A two-electron Si quantum dot in a magnetic field

Two electrons move in a continuous plane with ħω₀ = 10 meV of parabolic confinement and a perpendicular field of 20 T. Si is modelled by one band with m* = 0.19, dielectric constant 11.7 and |g*| = 2, taking 1 hartree = 27211.4 meV and μ_B = 0.057884 meV/T as exact. Is the ground state a singlet or a triplet?

Bounds on ε, on energies and on the fields at which levels change order are rounded outwards (lower ones down, upper ones up). Percentages come from the printed bounds.

In meV, ½ħω_c = 0.057884 × 20/0.19 = 6.093053, ħω = √(10² + 6.093053²) = 11.71005, and the effective hartree is 27211.4 × 0.19/11.7² = 37.76876. So the relative motion is p² + r²/4 + λ/r with λ = √(37.76876/11.71005) = 1.795920. If λ/r raises its lowest level of angular momentum m by ε, the energy is 11.71005(2 + m + ε) − 6.093053m, less 2 × 0.057884 × 20 = 2.31536 for the triplets of odd m. Only m ≥ 0 can win.

In the free state, Bazley gives ε ≥ min(λ/⟨r⟩, 2), and first order ε ≤ λ⟨r⟩/(2m + 1). The tangent 1/r ≥ 3/2a − r²/2a³ leaves an oscillator.
m | ⟨r⟩ | Bazley | a | tangent | first order
0 | √(π/2) | 1.432 | 1.8 | 1.4966 + 1(√0.3841 − 1), so 1.116 | 2.251
1 | (3/2)√(π/2) | 0.955 | 2.2 | 1.2245 + 2(√0.6627 − 1), so 0.852 | 1.126
2 | (15/8)√(π/2) | 0.764 | 2.6 | 1.03611 + 3(√0.79564 − 1), so 0.712 | 0.845

Now let f be that state times n powers of r. Rayleigh–Ritz gives upper bounds, and the inner projection λ/r ≥ λ|g⟩⟨g|r|g⟩⁻¹⟨g|, on the functions g = (free Hamiltonian − energy)f, gives lower ones.
m | at λ = 0 | simple bounds | n = 8
0 | 23.420 | [40.188, 49.780] | [41.99589, 41.99590]
1 | 26.722 | [37.904, 39.908] | [38.83062, 38.83063]
2 | 34.654 | [43.600, 44.550] | [44.14672, 44.14673]
The tangent at a = 2.9 puts m = 3 above 45.247 even with the Zeeman term, and rises by about 4.7 for each further m. So the ground state is the m = 1 triplet, with the m = 0 singlet 3.16526 to 3.16528 meV higher. The simple bounds already decide among the listed m.

The first five m have these energies at other fields, where a higher m may lie lower.
B (T) | ħω | λ | m = 0 | m = 1 | m = 2 | m = 3 | m = 4
0 | √(100 + 0²) = 10.00 | 1.943 | [36.838, 36.839] | [41.120, 41.121] | [48.744, 48.745] | [57.412, 57.413] | [66.540, 66.541]
5 | √(100 + 1.523²) = 10.12 | 1.932 | [37.190, 37.191] | [39.433, 39.434] | [46.211, 46.212] | [52.884, 52.885] | [61.177, 61.178]
10 | √(100 + 3.047²) = 10.45 | 1.901 | [38.218, 38.219] | [38.547, 38.548] | [44.671, 44.672] | [49.554, 49.555] | [57.225, 57.226]
30 | √(100 + 9.140²) = 13.55 | 1.670 | [47.423, 47.424] | [41.124, 41.125] | [46.148, 46.149] | [45.504, 45.505] | [52.357, 52.358]
40 | √(100 + 12.186²) = 15.764 | 1.548 | [53.842, 53.843] | [44.675, 44.676] | [49.756, 49.757] | [46.986, 46.987] | [54.080, 54.081]
60 | √(100 + 18.28²) = 20.84 | 1.346 | [68.124, 68.125] | [53.753, 53.754] | [59.570, 59.571] | [53.180, 53.181] | [61.390, 61.391]

These selected pairs of levels provably change order:
m | n | between (T) | width/upper end | time
0 and 1 | 2 | 10.59 and 11.19 | 5.4% | 0.33 s
0 and 1 | 3 | 10.8916 and 10.8957 | 0.038% | 0.26 s
0 and 1 | 4 | 10.89252 and 10.89266 | 0.0013% | 0.23 s
0 and 1 | 6 | 10.89254 and 10.89255 | 9.2×10⁻⁵% | 0.24 s
1 and 3 | 8 | 55.29119 and 55.29120 | 1.8×10⁻⁵% | 0.28 s